Relaxation rate of a birth–death process with division

A count n = 0, 1, 2, … rises by one at rate b(n) = 0.5 + n (inflow + division) and falls by one at rate d(n) = 0.25n(n + 1) + 2 min(n, 1) (recombination with an excess partner + service). Bound the generator's gap Δ, with no cut-off on n.

Bounds are rounded outwards (lower ones down, upper ones up), and the constant B in Hardy's inequality is rounded up. Percentages come from the printed bounds.

For any observable f, the differences f(n+1) − f(n) decay under a tridiagonal matrix whose row n is −d(n), a(n) = b(n) + d(n+1), −b(n+1). Constants drop out, so its lowest level is Δ. A positive trial vector with successive ratios v(n) gives Chen's Barta-type bound Δ ≥ inf κ(n), κ = a(n) − d(n)/v(n−1) − b(n+1)v(n).
With v = 1, κ = 0.5n − 0.5 for n ≥ 1, and runs 1.5, 0, 0.5, 1, 1.5, 2, …. Its least value is at n = 1, and gives no bound.

From π(n+1)/π(n) = b(n)/d(n+1), the equilibrium π runs 0.731, 0.146, 0.063, 0.031, 0.016, 0.0074, 0.0033, …, with median 0. Hardy's inequality gives Δ ≥ 1/(4B), where B is the largest product of a tail's probability and the resistance Σ1/(πb) between it and the median. From the unrounded π, the largest is 0.1225 × 7.293 for n ≥ 2. So Δ ≥ 1/(4 × 0.894) ≥ 0.279.

To force κ ≥ x, take p(n) = b(n+1)v(n) from the pivots p(n) = a(n) − x − b(n)d(n)/p(n−1):
n | b | d | a | p at x = 0.87, rounded down | at 0.88, up
0 | 0.5 | 0 | 3 | 2.13 | 2.12
1 | 1.5 | 2.5 | 5 | 2.369 | 2.352
2 | 2.5 | 3.5 | 7.5 | 2.936 | 2.9
3 | 3.5 | 5 | 10.5 | 3.669 | 3.586
4 | 4.5 | 7 | 14 | 4.544 | 4.336
5 | 5.5 | 9.5 | 18 | 5.631 | 5.07
6 | 6.5 | 12.5 | 22.5 | 7.2 | 5.595
7 | 7.5 | 16 | 27.5 | 9.963 | 5.173
8 | 8.5 | 20 | 33 | – | −0.7429
As p(7) ≥ b(8), continue with v = 1. Then κ(8 + j) − 0.87 ≥ 0.5j + 2.63 ≥ 0, so Δ ≥ 0.87. The pivot −0.7429 shows that a finite block has a level at or below 0.88, so Δ ≤ 0.88.

The same two tests, with x optimized:
pivots kept | tail v | Δ ≥ | Δ ≤ | width over the best upper bound | seconds
2 | 1 | 0.499 | 1.83 | 152% | 0.02
4 | 1 | 0.757 | 1.10 | 39% | 0.02
6 | 1 | 0.852 | 0.924 | 8.2% | 0.03
8 | 1 | 0.8740 | 0.8843 | 1.2% | 0.03
10 | 1 | 0.87666 | 0.87771 | 0.12% | 0.03
12 | 1 | 0.876879 | 0.876960 | 0.0092% | 0.03
14 | 1 | 0.876893 | 0.876899 | <0.001% | 0.03

So 0.876893 ≤ Δ ≤ 0.876899, a width of under 0.001% of the upper bound. Hardy reaches 32% of that bound. The test function n has ⟨b⟩/Var n ≈ 1.00/1.10, about 1.04 times that bound (uncertified).